A moment hierarchy for spins 1 on a pentagonal orthobicupola

All 20 sites have spin s = 1. H = Σ J Sᵢ·Sⱼ over 40 bonds:
J = 1 on the path 1–2–…–10, the path 11–12–…–15, the path 16–17–…–20, 1–10, 1–11, 1–16, 2–11, 2–16, 3–12, 3–17, 4–12, 4–17, 5–13, 5–18, 6–13, 6–18, 7–14, 7–19, 8–14, 8–19, 9–15, 9–20, 10–15, 10–20, 11–15, 16–20
It has 3.5×10⁹ states and 20 site symmetries. Enclose its ground-state energy E₀.

Bounds are rounded outwards (lower ones down, upper ones up). Gaps and percentages come from the printed bounds.

Luttinger–Tisza. As a matrix, J + diag(μ) ⪰ 0 for μ = 2.09 on {1…10} and 3.53 on {11…20}. Then H + ½Σ μSᵢ² is a sum of squares, and E₀ ≥ −½Σ μ s(s+1) = −½(10×2.09×2 + 10×3.53×2) ≥ −56.200. With s² instead, unentangled states have ⟨H⟩ ≥ −28.100.

Or split H into solvable pieces and their symmetry images, and add up the minima. S(A) sums the spins on the sites A:
  0.5 S₁·S(2,10,11,16) ≥ −0.5×1×(4 + 1) = −2.5 [10 images]
  0.5 S₁₁·S(1,2,12,15) ≥ −0.5×1×(4 + 1) = −2.5 [10 images]
Pairs in several pieces get their full J: 2×0.5 = 1 on 1–2, 1–10, 1–11, 11–12 (and pairs equivalent by symmetry). So E₀ ≥ −10×2.5 − 10×2.5 = −50. Luttinger–Tisza's optimum would make 0.5 S₁₁·S(1,2,12,15) ≈ −3.5, below its minimum.

Singlets on 1–16, 2–11, 3–17, 4–12, 5–18, 6–13, 7–19, 8–14, 9–20, 10–15 give E₀ ≤ −10×2 = −20.

Matrix-product states of spin 0 keeping 10, 30, 100 and 300 multiplets (20 s) certify E₀ ≤ −35.729, −36.516, −36.666 and −36.678. From below, minimize ⟨H⟩ over moments that obey ⟨O†O⟩ ≥ 0 for O in a growing span of operators, and two commutator conditions that any ground state meets. Quadratics are Sᵢ·Sⱼ, Sᵢ×Sⱼ and the symmetric traceless tensors SᵢᵃSⱼᵇ (also with i = j). Gaps are relative to the best trial energy, −36.678:
  the identity and the 20 spins, which is Luttinger–Tisza with the best μ (17 moments, <0.1 s): E₀ ≥ −56.137, gap 53%
  + quadratics on the 40 bonds (213 moments, 0.1 s): E₀ ≥ −38.203, gap 4.2%
  + quadratics on 105 pairs within distance 2 (770 moments, 0.9 s): E₀ ≥ −37.782, gap 3.0%
  + quadratics on all 190 pairs (1064 moments, 4 s): E₀ ≥ −37.584, gap 2.5%
  + ⟨[H, Sᵢ·Sⱼ×Sₖ]⟩ = 0 (1064 moments, 5 s): E₀ ≥ −37.502, gap 2.2%
  + ⟨[O†, [H, O]]⟩ ≥ 0 (1064 moments, 14 s): E₀ ≥ −37.349, gap 1.8%
  + Sᵢ(Sⱼ·Sₖ) and Sᵢ·Sⱼ×Sₖ on connected sites (4954 moments, 84 s): E₀ ≥ −36.926, gap 0.68%
So −1.8463 ≤ E₀/20 ≤ −1.8339. Entanglement gains at least −28.1 + 36.678 = 8.578, and the enclosure's width, 0.248, is 2.9% of that.

The quadratics gain 18.553 in reaching −37.584. That bound falls to −39.134 (8% of the gain lost) without Sᵢ·Sⱼ, falls to −45.447 (42% of the gain lost) without Sᵢ×Sⱼ and falls to −37.602 (under 1% of the gain lost) without the tensors.

Uncertified mean ⟨Sᵢ·Sⱼ⟩ in the last relaxation (trial state in brackets), for 105 of the 190 pairs:
  distance 1: 0.603 (0.644) on 5 pairs like 1–2, −1.459 (−1.448) on 5 pairs like 1–10, −1.138 (−1.149) on 20 pairs like 1–11, −0.989 (−0.967) on 10 pairs like 11–12
  distance 2: −0.463 (−0.497) on 10 pairs like 1–3, 0.507 (0.504) on 20 pairs like 1–12, 0.806 (0.812) on 20 pairs like 1–15
  distance 3: −0.358 (−0.334) on 5 pairs like 1–4
  distance 4: 0.226 (0.210) on 10 pairs like 1–5
The pieces' gap of 36% arises as the trial state's unrounded correlations give 0.5 S₁·S(2,10,11,16) ≈ −1.55 against −2.5 and 0.5 S₁₁·S(1,2,12,15) ≈ −2.12 against −2.5.

With ⟨H⟩ at most the trial energy, quadratics and commutators certify that in any ground state ⟨Sᵢ·Sⱼ⟩, averaged over the 5 pairs like 1–2, is in [−0.159, 0.842], which leaves its sign open. Likewise S(S+1) ≤ 4.1, so the total spin is at most 1.